Certified bond orders and spin densities of a seven-site cluster with nine bonds in the Hubbard model

The seven sites have one orbital each, and the nine bonds are 1–2–3–4–5, 6–7, 1–3, 2–5, 4–6 and 4–7. The Hamiltonian is H = −t Σ hᵢⱼ + U Σ nᵢ↑nᵢ↓, where hᵢⱼ = Σσ (c†ᵢσ cⱼσ + h.c.) hops along a bond. Here t = 1 and U = 2, so energies are in units of t.

Consider the lowest state of this finite lattice model with seven electrons and total spin S = Sᶻ = 1/2, or the equal mixture if there are several. We bound its expectation values of 12 local operators X, such as h₆₇, Sᶻ₃, n₆↑n₆↓ and S₆·S₇. A bond's order is ⟨hᵢⱼ⟩/2.

Bounds are rounded outwards (lower ones down, upper ones up, after a tiny safety margin that can shift even round values). Ratios and percentages come from the printed numbers.

The one-electron levels are −2.718, −1.738, −0.373, 0.428, 1, 1.210 and 2.192, so seven free electrons leave an open shell, with one in the orbital at 0.428. Site by site, the frontier orbital is (0.27, 0.43, −0.55, −0.47, 0.09, 0.33, 0.33) at 0.428. A Lanczos vector of spin 1/2 over 1225 determinants shows that the lowest doublet has ⟨H⟩ ≤ −6.1698, against −5.7595 for the best determinant found, a correlation energy of 0.4103. So that doublet's ⟨X⟩ lies between the least and greatest values over all moments that obey its ceiling on ⟨H⟩, make ⟨A†B⟩ a positive semidefinite matrix, and have ⟨A†Z⟩ = 0 for Z = Σnᵢ − 7 and the total Sᶻ − 1/2 and S⁺. They are also invariant under the symmetry (6↔7). A and B run over 1, cᵢσ, nᵢ, nᵢ↑nᵢ↓, cᵢ↑cᵢ↓ and the spins Sᵢ and the families below, together with adjoints, spin-rotated images and i ↔ j.

level | added | moments | ⟨H⟩ ≥ | room under the ceiling | room/correlation energy | seconds for all X
1 | nᵢ↓cᵢ↑ on the 7 sites | 317 | −6.6209 | 0.4511 | 110% | 2.3
2 | Sᶻᵢcⱼ↑ + S⁻ᵢcⱼ↓ on the 9 bonds | 770 | −6.2910 | 0.1212 | 30% | 12
3 | Sᶻᵢcₖ↑ + S⁻ᵢcₖ↓ on the 8 pairs i, k two bonds apart; c†ᵢσ cⱼσ′ and cᵢσ cⱼσ′ on the 9 bonds | 1822 | −6.2351 | 0.0653 | 16% | 92
4 | stationarity conditions, ⟨[H, A†B]⟩ = 0, true of any eigenstate, for A and B of the form cᵢ↑ or nᵢ↓cᵢ↑ | 1882 | −6.2269 | 0.0571 | 14% | 99

Each end of each interval on ⟨X⟩ has its own verified certificate.

X | free electrons | level 1 | level 2 | level 3 | level 4 | symmetry-averaged trial state
h₁₂ | 1.192 | [0.07, 1.77] | [0.53, 1.49] | [0.654, 1.382] | [0.797, 1.250] | 1.034
h₁₃ | 1.249 | [0.08, 1.82] | [0.62, 1.62] | [0.792, 1.542] | [0.936, 1.420] | 1.251
h₂₃ | 0.551 | [−0.22, 1.47] | [0.15, 0.95] | [0.250, 0.823] | [0.390, 0.690] | 0.510
h₂₅ | 1.199 | [0.09, 1.77] | [0.63, 1.54] | [0.750, 1.443] | [0.878, 1.324] | 1.121
h₆₇ | 1.612 | [0.13, 1.93] | [0.96, 1.82] | [1.185, 1.761] | [1.265, 1.656] | 1.599
h₆₇ − h₂₃ | 1.061 | [−0.84, 1.81] | [0.25, 1.48] | [0.532, 1.366] | [0.648, 1.210] | 1.089
Sᶻ₁ | 0.037 | [−0.24, 0.43] | [−0.21, 0.24] | [−0.127, 0.120] | [−0.103, 0.077] | −0.033
Sᶻ₃ | 0.149 | [−0.24, 0.43] | [−0.07, 0.35] | [0.030, 0.304] | [0.069, 0.258] | 0.180
n₅↑n₅↓ | 0.525 | [−0.01, 0.64] | [0.11, 0.51] | [0.172, 0.463] | [0.223, 0.382] | 0.332
n₆↑n₆↓ | 0.160 | [0.01, 0.28] | [0.053, 0.186] | [0.067, 0.161] | [0.097, 0.137] | 0.112
S₂·S₃ | −0.008 | [−0.67, 0.67] | [−0.19, 0.12] | [−0.097, 0.091] | [−0.072, 0.073] | 0.023
S₆·S₇ | −0.239 | [−0.71, 0.71] | [−0.55, −0.12] | [−0.504, −0.246] | [−0.437, −0.279] | −0.398

Level 2 proves that ⟨h₆₇⟩ > ⟨h₂₃⟩. Level 3 proves that the interaction lowers ⟨S₆·S₇⟩. Level 4 proves that the interaction lowers ⟨n₆↑n₆↓⟩. No level proves that the spin density on site 1 is negative, as in the trial state. Subtracting level 4's intervals of h₆₇ and h₂₃ would give [0.575, 1.266], 1.23 times as wide as bounding the difference itself. Stationarity narrows the intervals by 23% for S₂·S₃ up to 57% for n₆↑n₆↓.

A worse trial state raises the ceiling. At level 3 the interval for h₂₃ then grows like this:

ceiling raised by | room | interval | width/√room
0 | 0.0653 | [0.250, 0.823] | 2.2
0.07 | 0.1353 | [0.119, 0.955] | 2.3
0.2 | 0.2653 | [−0.062, 1.137] | 2.3
1 | 1.0653 | [−0.763, 1.846] | 2.5

From the first row to the third, the width goes as the room to the power 0.53, near the ½ expected if the least energy at fixed ⟨X⟩ is quadratic in ⟨X⟩.